Boundary terms in a cluster bound for the Hubbard model on the chain at n = 5/6

Spin-½ electrons move on an infinite one-dimensional lattice. The bonds are j–(j+1). Each site has two bonds.

  H = −Σ_bonds t T_ij + Σ_sites U d_i,

with T_ij = Σ_σ (c†_iσ c_jσ + h.c.), n_i = n_i↑ + n_i↓ and d_i = n_i↑ n_i↓. Here t = 1 and U = 3. There are n = 5/6 electrons per site, and e is the ground-state energy per site.

Take 4 consecutive sites, numbered 1 to 4. Which equalities between the means of equivalent operators raise its lower bound on e most, once the weights of H's own terms are optimized?

Bounds are rounded outwards (lower ones down, upper ones up). Gaps and percentages come from the printed numbers.

Averaging a ground state over the lattice's symmetries keeps its energy and gives equivalent terms equal means. So if a cluster operator h has the same total coefficient, for each type of term, as one cell of H − μ Σ n_i, then e − (5/6)μ = ⟨h⟩, which is at least the lowest level λ of h over all sectors of particle number and Sᶻ. Each bound has its own best μ, and a cluster's means refer to a mixture of the lowest states of h with the right density. The cluster has the bonds 12 23 34. Equal weights give
  h = −(1/3)(T_12 + T_23 + T_34) + 0.75(d_1 + d_2 + d_3 + d_4) − μ[0.25(n_1 + n_2 + n_3 + n_4)],
and e ≥ −0.96959 at μ ≈ 0.36. The largest sector has 36 states. Some of the means that should agree are (uncertified)
  d_1 0.068, d_2 0.117;
  T_12 1.361, T_23 1.021;
  n_1 0.813, n_2 0.854.
The optimized weights, at μ = 0.47, round to
  h = −0.54(T_12 + T_34)/2 − 0.46 T_23 + 0.64(d_1 + d_4)/2 + 2.36(d_2 + d_3)/2 − 0.08(n_1 + n_4)/2 − 0.39(n_2 + n_3)/2.
With 0, 1, 2, … electrons the lowest levels are about 0.00, −0.76, −1.23, −1.322, −1.321, −0.99, −0.58, 0.56, 2.06. The proved minimum gives e ≥ −1.32177 + 0.47 × 5/6 ≥ −0.93011. A separate certificate, not shown, has less rounded coefficients, and its own minimum over all particle numbers gives −0.92988.

Upper bounds come from trial states. Uncorrelated sites, filled at random so as to minimize just the on-site terms, have energy 0. A Hartree–Fock state with no appreciable local spins and about equal densities on all sites gives e ≤ −0.70901. Matrix-product states of bond dimension 16, 40 and 100 give e ≤ −0.83357, −0.83831 and −0.83914. A gap is the distance from a lower bound to −0.83914, relative to the energy 0.83914 gained over the uncorrelated sites.

If operators F and G are equivalent in the lattice, a multiple of F − G may be added to h, and the best one forces ⟨F⟩ = ⟨G⟩. Below, operators are averaged over the permutations generated by (1 4)(2 3). We write S_i for the spin at i, X_ij = Σ_σ (c†_iσ c_jσ + h.c.) n_i,−σ, Y_ij = Σ_σ (c†_iσ c_jσ + h.c.)(n_i,−σ − n_j,−σ)², S_ij = ½ c†_i σ c_j + h.c. (σ being the Pauli matrices) and R_kij = c†_k↑ c†_k↓ (c_i↓ c_j↑ + c_j↓ c_i↑) + h.c. For the five types of operator whose means disagree most, among simple ones on up to three orbitals, imposing just the most violated relation gives
  X_12 − X_21, with mean 0.034: e ≥ −0.92834;
  Y_23 − Y_12, with mean 0.020: e ≥ −0.92864;
  S_1·S_23 − S_2·S_34, with mean 0.015: e ≥ −0.92840;
  S_1·S_2 − S_2·S_3, with mean 0.010: e ≥ −0.92971;
  n_1 d_2 − n_2 d_1, with mean 0.008: e ≥ −0.92869.
Each step below makes such trials and keeps the best, reoptimizing all coefficients.
step | F | G | ⟨F⟩, ⟨G⟩ before | both after | lower bound | its rise as a share of the starting gap
1 | X_12 | X_21 | 0.480, 0.446 | 0.462 | −0.92834 | 1.7%
2 | Y_23 | Y_12 | 0.828, 0.817 | 0.819 | −0.92791 | 0.5%
3 | S_1·S_23 | S_2·S_34 | −0.145, −0.152 | −0.146 | −0.92734 | 0.6%
4 | R_234 | R_123 | 0.115, 0.099 | 0.109 | −0.92678 | 0.6%
5 | X_23 | X_21 | 0.468, 0.462 | 0.465 | −0.92416 | 2.9%
6 | n_2 n_3 | n_1 n_2 | 0.559, 0.555 | 0.557 | −0.92391 | 0.3%

At step 5 the largest mismatch, 0.010 between S_1·S_2 and S_2·S_3, would have gained 0.00057, against 0.00262 for the one kept.

Optimizing the weights of H's terms imposes 3 relations and gives −0.92988. Whole families, with P_ij = c†_i↑ c†_i↓ c_j↓ c_j↑ + h.c., add to that:
family | more relations | lower bound | share of that gap closed
+ X_ij | 3 | −0.92817 | 1.9%
+ S_k·S_ij | 1 | −0.92840 | 1.6%
+ n_i d_j | 3 | −0.92853 | 1.5%
+ Y_ij | 1 | −0.92864 | 1.4%
+ d_k S_i·S_j | 1 | −0.92948 | 0.4%
+ n_i n_j | 1 | −0.92965 | 0.3%
+ d_k T_ij | 1 | −0.92967 | 0.2%
+ S_i·S_j | 1 | −0.92971 | 0.2%
+ P_ij | 1 | −0.92978 | 0.1%
+ R_kij | 1 | −0.92981 | 0.1%
+ the families on up to two orbitals together | 11 | −0.92444 | 6.0%
+ the families on up to three orbitals together | 17 | −0.92362 | 6.9%
The first eight families' largest mismatches at the optimized weights are X_12 0.480 against X_21 0.446; S_1·S_23 −0.136 against S_2·S_34 −0.151; n_1 d_2 0.033 against n_2 d_1 0.025; Y_23 0.843 against Y_12 0.823; d_1 S_2·S_3 −0.006 against d_2 S_3·S_4 −0.009; n_2 n_3 0.561 against n_1 n_2 0.555; d_2 T_34 0.084 against d_1 T_23 0.080; S_1·S_2 −0.234 against S_2·S_3 −0.244.
The families d_i d_j, n_k S_i·S_j and n_k T_ij, with three relations in all, gain next to nothing alone and have no row. The last row took 0.1 s from a warm start, and the six chosen relations reach 95% of its gain over their starting point.

The gap 0.08448 of the best bound splits among the terms of H by the difference of their uncertified means:
term | coefficient per site | mean in the bound | in the best trial state | part of the gap
d_i | 3 | 0.097 | 0.091 | −0.018
T_ij | −1 | 1.214 | 1.112 | 0.102

Result: −0.92362 ≤ e ≤ −0.83914, a gap of 10%. The lower bound comes from adding the families on up to three orbitals together, by a separate certificate that is not shown. The best mean-field energy found, −0.70901, is too high by 0.13013 to 0.21461.